3-state Potts model on the bcc lattice, with J₁, J₂, J₃ and J₅

The infinite bcc lattice consists of the integer points (x, y, z) with all three coordinates even or all odd, with metric R² = x² + y² + z². Each site has one of 3 colours s, and H = Σ J δ(sᵢ, sⱼ), counting each pair once, with couplings labelled by symmetry class.

class | R² | example | pairs per site
1 | 3 | (0,0,0) to (1,1,1) | 4
2 | 4 | (0,0,0) to (2,0,0) | 3
3 | 8 | (0,0,0) to (2,2,0) | 6
5 | 12 | (0,0,0) to (2,2,2) | 4

Bound the ground-state energy per site, E₀, for (J₁, J₂, J₃, J₅) = (−3, 1, 2, 1), (−8, 4, 5, −4), (−10, 4, 3, −1), (3, 1, −1, 3), (5, 1, −3, 1) and (10, 6, 2, 1).

With spatial averages P = ⟨δ(sᵢ, sⱼ)⟩, the energy per site is E = 4J₁P₁ + 3J₂P₂ + 6J₃P₃ + 4J₅P₅. An inequality that holds in every state of a small cluster can be averaged over all the cluster's symmetry images. That makes it a linear constraint on these moments in any configuration, periodic or not. Below, a, b, c, … are the values on a cluster's sites, in order, and brackets give the classes of their pairs. Each step adds a constraint that the last optimum violates, and minimizes E again. The steps were picked from a wider search, with the final certificate known.

For (−3, 1, 2, 1), E = −12P₁ + 3P₂ + 12P₃ + 4P₅. Term by term, E ≥ −12 at the moments (P₁, P₂, P₃, P₅) = (1, 0, 0, 0).
On the triangle a (0,0,0), b (2,2,0), c (1,1,1) [ac, bc in class 1; ab in 3], weights 1, 1, −1 give ⟨Σ N²⟩ = 3 − 4P₁ + 2P₃ ≥ 1, or L₁ = 1 − 2P₁ + P₃ ≥ 0. Here N is the total weight of the sites of one colour, and 3 integers with a given sum have the least Σ N² when as equal as possible. It was −1 at the last optimum; now linear programming gives E ≥ −6 at (1/2, 0, 0, 0).
On the tetrahedron a (2,0,0), b (0,2,0), c (1,1,1), d (0,0,2) [ac, bc, cd in 1; ab, ad, bd in 3], weights 1, 1, −1, 1 give ⟨Σ N²⟩ = 4 − 6P₁ + 6P₃ ≥ 1+1, or L₂ = 1 − 3P₁ + 3P₃ ≥ 0. It was −1/2; now E ≥ −4 at (2/3, 0, 1/3, 0).
On (0,0,0), (1,1,1), (2,2,2) [ab, bc in 1; ac in 5], weights 1, −1, 1 give ⟨Σ N²⟩ = 3 − 4P₁ + 2P₅ ≥ 1, or L₃ = 1 − 2P₁ + P₅ ≥ 0. It was −1/3, but (1/2, 0, 1/6, 0) still reaches −4.
On the rectangle a (0,0,0), b (2,2,0), c (0,0,2), d (2,2,2) [ac, bd in 2; ab, cd in 3; ad, bc in 5], unit weights give ⟨Σ N²⟩ = 4 + 4P₂ + 4P₃ + 4P₅ ≥ 4+1+1, or L₄ = −1 + 2P₂ + 2P₃ + 2P₅ ≥ 0. It was −2/3; now E ≥ −28/9 at (11/18, 0, 5/18, 2/9).
On (0,0,0), (2,0,0), (1,1,1) [ac, bc in 1; ab in 2], weights 1, 1, −1 give ⟨Σ N²⟩ = 3 − 4P₁ + 2P₂ ≥ 1, or L₅ = 1 − 2P₁ + P₂ ≥ 0. It was −2/9; now E ≥ −46/15 at (17/30, 2/15, 7/30, 2/15).
On a (0,0,0), b (2,2,0), c (1,1,1), d (0,0,2) [ac, bc, cd in 1; ad in 2; ab in 3; bd in 5], weights 1, 1, −1, 1 give ⟨Σ N²⟩ = 4 − 6P₁ + 2P₂ + 2P₃ + 2P₅ ≥ 1+1, or L₆ = 1 − 3P₁ + P₂ + P₃ + P₅ ≥ 0. It was −1/5; now E ≥ −3 at (1/2, 1/3, 1/6, 0).
On a (0,0,0), b (2,0,0), c (0,2,0), d (1,1,1), e (0,0,2), f (2,2,2) [ad, bd, cd, de, df in 1; ab, ac, ae in 2; bc, be, bf, ce, cf, ef in 3; af in 5], weights 1, 1, 1, −1, 1, 1 give ⟨Σ N²⟩ = 6 − 10P₁ + 6P₂ + 12P₃ + 2P₅ ≥ 4+1+1, or L₇ = −5P₁ + 3P₂ + 6P₃ + P₅ ≥ 0. It was −1/2; now E ≥ −5/2 at (1/2, 1/2, 1/6, 0).
The certificate is E + 5/2 = 2L₂ + (1/2)L₃ + L₇ + (5/2)P₅, in which no term is negative. From above, a search of periodic cells suggests colour 1 where 5x − z ≡ 0, 2, 6, 20 mod 24; colour 2 for 4, 8, 10, 14; otherwise colour 3 (12-site cell). Per cell 24 of 48, 18 of 36, 12 of 72 and 0 of 48 pairs are alike, which matches the optimum, so E₀ = −5/2.
Relative to the ordering energy (a uniformly random configuration’s energy minus this one’s), 7/3 + 5/2 = 29/6, the gap went 197%, 72%, 31%, 31%, 13%, 12%, 10%, 0, and dropping one constraint reopens it to 21% (L₂), 1.5% (L₃) or 10% (L₇). For general couplings the multipliers are 2J₃ − 2J₂ on L₂, (J₂ − 4J₁ − 6J₃)/2 on L₃, J₂ on L₇ and (4J₁ − 3J₂ + 6J₃ + 8J₅)/2 on P₅. Varying J₅ alone, the proof holds for J₅ ≥ 3/8.

For (−8, 4, 5, −4), E = −32P₁ + 12P₂ + 30P₃ − 16P₅. With L₁ to L₇, E ≥ −178/7 at (4/7, 1/7, 5/21, 1).
On the tetrahedron a (0,0,0), b (2,0,0), c (0,2,0), d (1,1,1) [ad, bd, cd in 1; ab, ac in 2; bc in 3], weights 1, 1, 1, −1 give ⟨Σ N²⟩ = 4 − 6P₁ + 4P₂ + 2P₃ ≥ 1+1, or L₈ = 1 − 3P₁ + 2P₂ + P₃ ≥ 0. It was −4/21; now E ≥ −25 at (1/2, 1/6, 1/6, 1).
On a (1,1,−1), b (0,0,0), c (2,0,0), d (0,2,0), e (1,1,1) [ab, ac, ad, be, ce, de in 1; ae, bc, bd in 2; cd in 3], weights −1, 1, 1, 1, −1 give ⟨Σ N²⟩ = 5 − 12P₁ + 6P₂ + 2P₃ ≥ 1, or L₉ = 2 − 6P₁ + 3P₂ + P₃ ≥ 0. It was −1/3; now E ≥ −74/3 at (4/9, 5/27, 1/9, 1).
On (0,0,0), (2,2,0), (0,0,2) [ac in 2; ab in 3; bc in 5], weights 1, 1, −1 give ⟨Σ N²⟩ = 3 − 2P₂ + 2P₃ − 2P₅ ≥ 1, or L₁₀ = 1 − P₂ + P₃ − P₅ ≥ 0. It was −2/27; now E ≥ −412/17 at (7/17, 2/17, 2/17, 1).
On the regular tetrahedron a (0,0,0), b (2,2,0), c (2,0,2), d (0,2,2) [all pairs in class 3], unit weights give ⟨Σ N²⟩ = 4 + 12P₃ ≥ 4+1+1, or L₁₁ = −1 + 6P₃ ≥ 0. It was −5/17; now E ≥ −209/9 at (4/9, 1/6, 1/6, 1).
On a (0,0,0), b (2,0,0), c (0,2,0), d (2,2,0), e (1,−1,1), f (−1,1,1), g (1,1,1), k (0,0,2) [ae, af, ag, be, bg, cf, cg, dg, ek, fk, gk in 1; ab, ac, ak, bd, cd, eg, fg in 2; ad, bc, bk, ck, ef in 3; bf, ce, de, df in a further class 4, with R² = 11; dk in 5], weights 1, 1, 1, −1, −1, −1, −1, 2 give ⟨Σ N²⟩ = 11 − 24P₁ + 8P₂ + 10P₃ − 4P₅ ≥ 1, or L₁₂ = 5 − 12P₁ + 4P₂ + 5P₃ − 2P₅ ≥ 0. It was −5/6; now E ≥ −191/9 at (23/72, 0, 1/6, 1).
On the sites of L₁₀, weights 1, −1, 1 give ⟨Σ N²⟩ = 3 + 2P₂ − 2P₃ − 2P₅ ≥ 1, or L₁₃ = 1 + P₂ − P₃ − P₅ ≥ 0. It was −1/6; now E ≥ −21 at (3/8, 1/6, 1/6, 1).
The certificate is E + 21 = 3L₁₁ + (8/3)L₁₂ + (4/3)L₁₃ + (28/3)(1 − P₅). Take colour 1 at (0,0,0); colour 2 at (0,0,2); otherwise colour 3, with periods (1,1,1), (−1,3,−1), (−1,−1,3) (4-site cell). Per cell 6 of 16, 2 of 12, 4 of 24 and 16 of 16 pairs are alike, which matches the optimum, so E₀ = −21.
Relative to the ordering energy, −2 + 21 = 19, the gap went 23%, 21%, 19%, 17%, 12%, 1.2%, 0, and dropping one constraint reopens it to 11% (L₁₁), 12% (L₁₂) or 1.2% (L₁₃). As P₂ = 1/6 + (1/6)L₁₁ + L₁₃ − (1 − P₅), any configuration within ε of E₀ has 1/6 − (3/28)ε ≤ P₂ ≤ 1/6 + (3/4)ε.

For (−10, 4, 3, −1), E = −40P₁ + 12P₂ + 18P₃ − 4P₅. With L₁ to L₁₃, E ≥ −142/9 at (2/3, 5/9, 1/3, 4/9).
On the centred tetrahedron a (0,0,0), b (2,2,0), c (1,1,1), d (2,0,2), e (0,2,2) [ac, bc, cd, ce in 1; ab, ad, ae, bd, be, de in 3], weights 1, 1, −2, 1, 1 give ⟨Σ N²⟩ = 8 − 16P₁ + 12P₃ ≥ 1+1, or L₁₄ = 3 − 8P₁ + 6P₃ ≥ 0. It was −1/3; now E ≥ −1134/73 at (153/292, 23/73, 29/146, 141/292).
On a (1,1,−1), b (0,0,0), c (2,0,0), d (0,2,0), e (1,−1,1), f (−1,1,1), g (1,1,1), k (0,0,2), l (2,2,2) [ab, ac, ad, be, bf, bg, ce, cg, df, dg, ek, fk, gk, gl in 1; ag, bc, bd, bk, eg, fg in 2; ae, af, cd, ck, cl, dk, dl, ef, kl in 3; ak, al, cf, de, el, fl in 4; bl in 5], weights 1, −1, −1, −1, 1, 1, 1, −1, 1 give ⟨Σ N²⟩ = 9 − 24P₁ + 12P₂ + 6P₃ − 2P₅ ≥ 1, or L₁₅ = 4 − 12P₁ + 6P₂ + 3P₃ − P₅ ≥ 0. It was −83/292; now E ≥ −61/4 at (3/4, 11/16, 1/2, 5/8).
On a (0,0,0), b (2,0,0), c (0,2,0), d (2,2,0), e (0,0,2), f (2,0,2), g (0,2,2) [ab, ac, ae, bd, bf, cd, cg, ef, eg in 2; ad, af, ag, bc, be, ce, df, dg, fg in 3; bg, cf, de in 5], weights 1, −1, −1, 1, −1, 1, 1 give ⟨Σ N²⟩ = 7 − 18P₂ + 18P₃ − 6P₅ ≥ 1, or L₁₆ = 1 − 3P₂ + 3P₃ − P₅ ≥ 0. It was −3/16; now E ≥ −15 at (3/4, 2/3, 1/2, 1/2).
The certificate is E + 15 = L₁₄ + (8/3)L₁₅ + (4/3)L₁₆. Take colour 1 where x − z ≡ 0 mod 3; colour 2 for 1; otherwise colour 3 (3-site cell). Per cell 6 of 12, 3 of 9, 3 of 18 and 6 of 12 pairs are alike, and the moments are (1/2, 1/3, 1/6, 1/2), so E₀ = −15.
Relative to the ordering energy, −14/3 + 15 = 31/3, the gap went 7.5%, 5.2%, 2.4%, 0, and dropping one constraint reopens it to 3.2% (L₁₄), 5.2% (L₁₅) or 2.4% (L₁₆). The simpler choice of colour 1 everywhere has moments (1, 1, 1, 1), so the certificate's nonzero term is L₁₄ = 1, and it lies 1 above the lower bound.

For (3, 1, −1, 3), E = 12P₁ + 3P₂ − 6P₃ + 12P₅. With L₁ to L₁₆, E ≥ −6 at (0, 0, 1, 0).
On the tetrahedron a (0,0,0), b (2,0,0), c (1,−1,1), d (1,1,1) [ac, ad, bc, bd in 1; ab, cd in 2], unit weights give ⟨Σ N²⟩ = 4 + 8P₁ + 4P₂ ≥ 4+1+1, or L₁₇ = −1 + 4P₁ + 2P₂ ≥ 0. It was −1; now E ≥ −9/2 at (0, 1/2, 1, 0).
On the sites of L₁₀, weights −1, 1, 1 give ⟨Σ N²⟩ = 3 − 2P₂ − 2P₃ + 2P₅ ≥ 1, or L₁₈ = 1 − P₂ − P₃ + P₅ ≥ 0. It was −1/2; now E ≥ −3 at (1/4, 0, 1, 0).
The certificate is E + 3 = 3L₁₇ + 3L₁₈ + 3(1 − P₃) + 9P₅. Take colour 1 where x + y + z ≡ 0 mod 4; colour 2 for 3; otherwise colour 3 (4-site cell). Per cell 4 of 16, 0 of 12, 24 of 24 and 0 of 16 pairs are alike, which matches the optimum, so E₀ = −3.
Relative to the ordering energy, 7 + 3 = 10, the gap went 30%, 15%, 0, and dropping one constraint reopens it to 30% (L₁₇) or 15% (L₁₈). The simpler choice of colour 1 where z ≡ 0 mod 3; colour 2 for 2; otherwise colour 3 (3-site cell) has moments (0, 2/3, 1/3, 0), so the certificate's nonzero terms are L₁₇ = 1/3 and 1 − P₃ = 2/3, and it lies 3·(1/3) + 3·(2/3) = 3 above the lower bound.

For (5, 1, −3, 1), E = 20P₁ + 3P₂ − 18P₃ + 4P₅. With L₁ to L₁₈, E ≥ −29/2 at (0, 1/2, 1, 1/2).
The certificate is E + 29/2 = (7/2)L₁₇ + 4L₁₈ + 6P₁ + 14(1 − P₃). Take colour 1 where x + y + z ≡ 0 mod 4; colour 2 for 2; otherwise colour 3 (4-site cell). Per cell 0 of 16, 6 of 12, 24 of 24 and 8 of 16 pairs are alike, which matches the optimum, so E₀ = −29/2.
Relative to the ordering energy, 3 + 29/2 = 35/2, dropping one constraint reopens the gap to 20% (L₁₇) or 11% (L₁₈). For general couplings the multipliers are (3J₂ + 4J₅)/2 on L₁₇, 4J₅ on L₁₈, 4J₁ − 6J₂ − 8J₅ on P₁ and −6J₃ − 4J₅ on (1 − P₃). Varying J₂ alone, the proof holds for −4/3 ≤ J₂ ≤ 2. Below −4/3 the structure is beaten by colour 1 where x ≡ 0 mod 2; otherwise colour 2 (2-site cell), with moments (0, 1, 1, 1). Above 2 it is beaten by colour 1 where x + y + z ≡ 0 mod 4; colour 2 for 3; otherwise colour 3 (4-site cell), with moments (1/4, 0, 1, 0).

For (10, 6, 2, 1), E = 40P₁ + 18P₂ + 12P₃ + 4P₅. With L₁ to L₁₈, E ≥ 11 at (0, 1/2, 1/6, 0).
On the sites of L₂, unit weights give ⟨Σ N²⟩ = 4 + 6P₁ + 6P₃ ≥ 4+1+1, or L₁₉ = −1 + 3P₁ + 3P₃ ≥ 0. It was −1/2; now E ≥ 109/9 at (1/9, 5/18, 2/9, 0).
On the sites of L₆, unit weights give ⟨Σ N²⟩ = 4 + 6P₁ + 2P₂ + 2P₃ + 2P₅ ≥ 4+1+1, or L₂₀ = −1 + 3P₁ + P₂ + P₃ + P₅ ≥ 0. It was −1/6; now E ≥ 37/3 at (1/6, 1/6, 1/6, 1/6).
On a (0,0,0), b (2,0,0), c (0,2,0), d (2,2,0), e (1,1,1), f (0,0,2), g (2,0,2), k (0,2,2), l (2,2,2) [ae, be, ce, de, ef, eg, ek, el in 1; ab, ac, af, bd, bg, cd, ck, dl, fg, fk, gl, kl in 2; ad, ag, ak, bc, bf, bl, cf, cl, dg, dk, fl, gk in 3; al, bk, cg, df in 5], weights 1, 1, 1, 1, 3, 1, 1, 1, 1 give ⟨Σ N²⟩ = 17 + 48P₁ + 24P₂ + 24P₃ + 8P₅ ≥ 16+16+9, or L₂₁ = −3 + 6P₁ + 3P₂ + 3P₃ + P₅ ≥ 0. It was −5/6; now E ≥ 15 at (0, 1/2, 1/3, 1/2).
On a (1,−1,−1), b (1,1,−1), c (0,0,0), d (2,0,0), e (0,2,0), f (2,2,0), g (1,−1,1), k (1,1,1), l (0,0,2), m (2,0,2), with [ab] for δ(a, b), add these lines, whose means follow the arrows:
  9([ck] + [dk]) + 5([bc] + [bd] + [cg] + [dg] + [ek] + [fk] + [kl] + [km]) + 3([be] + [bf] + [gl] + [gm]) + [ac] + [ad] → 72P₁
  6([bk] + [cd] + [gk]) + 2([ce] + [cl] + [df] + [dm] + [ef] + [lm]) → 30P₂
  2([cf] + [cm] + [de] + [dl] + [el] + [fm]) + [bg] − [ak] → 12P₃
  2([em] + [fl]) → 4P₅
  [bl] + [bm] + [eg] + [fg] − ([ae] + [af] + [al] + [am]) → 0, in class 4
Over 3¹⁰ states the least sum is 24, so L₂₂ = −12 + 36P₁ + 15P₂ + 6P₃ + 2P₅ ≥ 0. It was −3/2; now E ≥ 16 at (0, 2/3, 1/3, 0).
The certificate is E − 16 = (8/3)L₂₁ + (2/3)L₂₂. Take colour 1 where z ≡ 0 mod 3; colour 2 for 2; otherwise colour 3 (3-site cell). Per cell 0 of 12, 6 of 9, 6 of 18 and 0 of 12 pairs are alike, which matches the optimum, so E₀ = 16.
Relative to the ordering energy, 74/3 − 16 = 26/3, the gap went 58%, 45%, 42%, 12%, 0, and dropping one constraint reopens it to 15% (L₂₁) or 12% (L₂₂). The simpler choice of colour 1 where x ≡ 0 mod 2; otherwise colour 2 (2-site cell) has moments (0, 1, 1, 1), so the certificate's nonzero terms are L₂₁ = 4 and L₂₂ = 11, and it lies (8/3)·4 + (2/3)·11 = 18 above the lower bound.

The searches whose results were kept took 0.9 s.